Frustration among eleven commuting Pauli strings on four qubits

Each site has a spin ½ with Pauli matrices X, Y, Z, and a string is a product of these. Using the relations among its commuting terms, find the lowest eigenvalue E₀ of
  (a) H = Z₁Y₄ − Y₂Y₃ − Z₁X₂X₃ − Z₁Z₂Z₃ + Y₁Y₂Z₄ + X₁Y₃X₄ + Y₁Y₃Z₄ − X₂X₃Y₄ − Z₂Z₃Y₄ − Y₁X₂Z₃X₄ − Z₁Y₂Y₃Y₄
  (b) H = −Z₁X₄ + Y₂X₃ + Z₁X₂Z₃ − Z₁Z₂Y₃ − X₁Y₂Y₄ + Y₁Y₂Z₄ − X₁X₃Y₄ − Y₁X₃Z₄ − Z₂Y₃X₄ + X₂Z₃X₄ + Y₁Z₂Z₃Y₄
  (c) H = −3X₁Y₄ − 5Y₂X₃ − 2X₁Z₂Y₃ − 3X₁X₂Z₃ − 2Y₁Y₂Z₄ + 5Z₁Y₂X₄ + 2Z₁X₃X₄ − 5Y₁X₃Z₄ − 2X₂Z₃Y₄ − 5Z₂Y₃Y₄ + 3Y₁Z₂Z₃X₄
  (d) H = 5Y₁Z₄ + 5Y₂Y₃ − 5Y₁X₂Z₃ + 3Y₁Z₂X₃ − 5Z₁Y₂Y₄ + 5X₁Y₂X₄ + 2X₁Y₃X₄ − 5Z₁Y₃Y₄ + 3X₂Z₃Z₄ − 3Z₂X₃Z₄ − 2Z₁X₂X₃X₄

(a) Give each string the sign that H favours: g₁ = −Z₁Y₄, g₂ = Y₂Y₃, g₃ = Z₁X₂X₃, g₄ = Z₁Z₂Z₃, g₅ = −Y₁Y₂Z₄, g₆ = −X₁Y₃X₄, g₇ = −Y₁Y₃Z₄, g₈ = X₂X₃Y₄, g₉ = Z₂Z₃Y₄, g₁₀ = Y₁X₂Z₃X₄, g₁₁ = Z₁Y₂Y₃Y₄. With the projectors uₖ = (1 − gₖ)/2,
  H = −11 + 2u₁ + 2u₂ + 2u₃ + 2u₄ + 2u₅ + 2u₆ + 2u₇ + 2u₈ + 2u₉ + 2u₁₀ + 2u₁₁.

Where a product is −1, at least one factor is −1. Among the frustrated products are
  g₁g₂g₁₁ = (−Z₁Y₂Y₃Y₄)(Z₁Y₂Y₃Y₄) = −1, so u₁ + u₂ + u₁₁ ≥ 1
  g₁g₃g₈ = (−X₂X₃Y₄)(X₂X₃Y₄) = −1, so u₁ + u₃ + u₈ ≥ 1
  g₂g₃g₄ = (−Z₁Z₂Z₃)(Z₁Z₂Z₃) = −1, so u₂ + u₃ + u₄ ≥ 1
  g₄g₈g₁₁ = (−Z₁Y₂Y₃Y₄)(Z₁Y₂Y₃Y₄) = −1, so u₄ + u₈ + u₁₁ ≥ 1
  g₅g₉g₁₀ = (−Y₁X₂Z₃X₄)(Y₁X₂Z₃X₄) = −1, so u₅ + u₉ + u₁₀ ≥ 1
With weights 1, 1, 1, 1 and 2 they add up to 2u₁ + 2u₂ + 2u₃ + 2u₄ + 2u₅ + 2u₈ + 2u₉ + 2u₁₀ + 2u₁₁ ≥ 6. No coefficient exceeds H's, so E₀ ≥ −11 + 6 = −5.

The strings g₁, g₂, g₃ and g₅ are independent, so some state has g₁ = −1, g₂ = g₃ = g₅ = 1. In it
  g₄ = −g₂g₃ = −1
  g₆ = −g₁g₂g₅ = 1
  g₇ = g₂g₅ = 1
  g₈ = −g₁g₃ = 1
  g₉ = g₁g₂g₃ = −1
  g₁₀ = −g₁g₂g₃g₅ = 1
  g₁₁ = −g₁g₂ = 1
It pays for g₁, g₄ and g₉, and has energy −11 + 2 + 2 + 2 = −5. The bounds meet, so E₀ = −5.

(b) Let g₁ = Z₁X₄, g₂ = −Y₂X₃, g₃ = −Z₁X₂Z₃, g₄ = Z₁Z₂Y₃, g₅ = X₁Y₂Y₄, g₆ = −Y₁Y₂Z₄, g₇ = X₁X₃Y₄, g₈ = Y₁X₃Z₄, g₉ = Z₂Y₃X₄, g₁₀ = −X₂Z₃X₄, g₁₁ = −Y₁Z₂Z₃Y₄. Then
  H = −11 + 2u₁ + 2u₂ + 2u₃ + 2u₄ + 2u₅ + 2u₆ + 2u₇ + 2u₈ + 2u₉ + 2u₁₀ + 2u₁₁.

Among the frustrated products are
  g₁g₇g₈ = (−Y₁X₃Z₄)(Y₁X₃Z₄) = −1, so u₁ + u₇ + u₈ ≥ 1
  g₂g₃g₄ = (−Z₁Z₂Y₃)(Z₁Z₂Y₃) = −1, so u₂ + u₃ + u₄ ≥ 1
  g₆g₁₀g₁₁ = (Y₁Z₂Z₃Y₄)(−Y₁Z₂Z₃Y₄) = −1, so u₆ + u₁₀ + u₁₁ ≥ 1
With weights 2, 2 and 2 they add up to 2u₁ + 2u₂ + 2u₃ + 2u₄ + 2u₆ + 2u₇ + 2u₈ + 2u₁₀ + 2u₁₁ ≥ 6, so E₀ ≥ −11 + 6 = −5.

The strings g₁, g₂, g₃ and g₅ are independent, so some state has g₁ = g₂ = g₅ = 1, g₃ = −1. In it
  g₄ = −g₂g₃ = 1
  g₆ = g₁g₅ = 1
  g₇ = −g₂g₅ = −1
  g₈ = g₁g₂g₅ = 1
  g₉ = −g₁g₂g₃ = 1
  g₁₀ = g₁g₃ = −1
  g₁₁ = −g₃g₅ = 1
It pays for g₃, g₇ and g₁₀, and has energy −11 + 2 + 2 + 2 = −5. The bounds meet, so E₀ = −5.

(c) Let g₁ = X₁Y₄, g₂ = Y₂X₃, g₃ = X₁Z₂Y₃, g₄ = X₁X₂Z₃, g₅ = Y₁Y₂Z₄, g₆ = −Z₁Y₂X₄, g₇ = −Z₁X₃X₄, g₈ = Y₁X₃Z₄, g₉ = X₂Z₃Y₄, g₁₀ = Z₂Y₃Y₄, g₁₁ = −Y₁Z₂Z₃X₄. Then
  H = −37 + 6u₁ + 10u₂ + 4u₃ + 6u₄ + 4u₅ + 10u₆ + 4u₇ + 10u₈ + 4u₉ + 10u₁₀ + 6u₁₁.

Among the frustrated products are
  g₂g₃g₄ = (−X₁X₂Z₃)(X₁X₂Z₃) = −1, so u₂ + u₃ + u₄ ≥ 1
  g₂g₉g₁₀ = (−Z₂Y₃Y₄)(Z₂Y₃Y₄) = −1, so u₂ + u₉ + u₁₀ ≥ 1
  g₈g₁₀g₁₁ = (Y₁Z₂Z₃X₄)(−Y₁Z₂Z₃X₄) = −1, so u₈ + u₁₀ + u₁₁ ≥ 1
With weights 4, 4 and 6 they add up to 8u₂ + 4u₃ + 4u₄ + 6u₈ + 4u₉ + 10u₁₀ + 6u₁₁ ≥ 14, so E₀ ≥ −37 + 14 = −23.

The strings g₁, g₂, g₃ and g₅ are independent, so some state has g₁ = g₂ = g₅ = 1, g₃ = −1. In it
  g₄ = −g₂g₃ = 1
  g₆ = g₁g₅ = 1
  g₇ = g₁g₂g₅ = 1
  g₈ = g₂g₅ = 1
  g₉ = −g₁g₂g₃ = 1
  g₁₀ = g₁g₃ = −1
  g₁₁ = −g₁g₂g₃g₅ = 1
It pays for g₃ and g₁₀, and has energy −37 + 4 + 10 = −23. The bounds meet, so E₀ = −23.

(d) Let g₁ = −Y₁Z₄, g₂ = −Y₂Y₃, g₃ = Y₁X₂Z₃, g₄ = −Y₁Z₂X₃, g₅ = Z₁Y₂Y₄, g₆ = −X₁Y₂X₄, g₇ = −X₁Y₃X₄, g₈ = Z₁Y₃Y₄, g₉ = −X₂Z₃Z₄, g₁₀ = Z₂X₃Z₄, g₁₁ = Z₁X₂X₃X₄. Then
  H = −43 + 10u₁ + 10u₂ + 10u₃ + 6u₄ + 10u₅ + 10u₆ + 4u₇ + 10u₈ + 6u₉ + 6u₁₀ + 4u₁₁.

Among the frustrated products are
  g₂g₅g₈ = (−Z₁Y₃Y₄)(Z₁Y₃Y₄) = −1, so u₂ + u₅ + u₈ ≥ 1
  g₂g₆g₇ = (X₁Y₃X₄)(−X₁Y₃X₄) = −1, so u₂ + u₆ + u₇ ≥ 1
  g₄g₆g₁₁ = (−Z₁X₂X₃X₄)(Z₁X₂X₃X₄) = −1, so u₄ + u₆ + u₁₁ ≥ 1
  g₄g₆g₈g₉ = (−Z₁X₂X₃X₄)(Z₁Y₃Y₄)(−X₂Z₃Z₄) = (X₂Z₃Z₄)(−X₂Z₃Z₄) = −1, so u₄ + u₆ + u₈ + u₉ ≥ 1
  g₅g₈g₉g₁₀ = (Y₂Y₃)(−X₂Z₃Z₄)(Z₂X₃Z₄) = (−Z₂X₃Z₄)(Z₂X₃Z₄) = −1, so u₅ + u₈ + u₉ + u₁₀ ≥ 1
With weights 6, 4, 4, 2 and 2 they add up to 10u₂ + 6u₄ + 8u₅ + 10u₆ + 4u₇ + 10u₈ + 4u₉ + 2u₁₀ + 4u₁₁ ≥ 18, so E₀ ≥ −43 + 18 = −25.

The strings g₁, g₂, g₃ and g₅ are independent, so some state has g₁ = g₂ = g₃ = g₅ = 1. In it
  g₄ = g₂g₃ = 1
  g₆ = g₁g₅ = 1
  g₇ = −g₁g₂g₅ = −1
  g₈ = −g₂g₅ = −1
  g₉ = g₁g₃ = 1
  g₁₀ = g₁g₂g₃ = 1
  g₁₁ = −g₁g₂g₃g₅ = −1
It pays for g₇, g₈ and g₁₁, and has energy −43 + 4 + 10 + 4 = −25. The bounds meet, so E₀ = −25.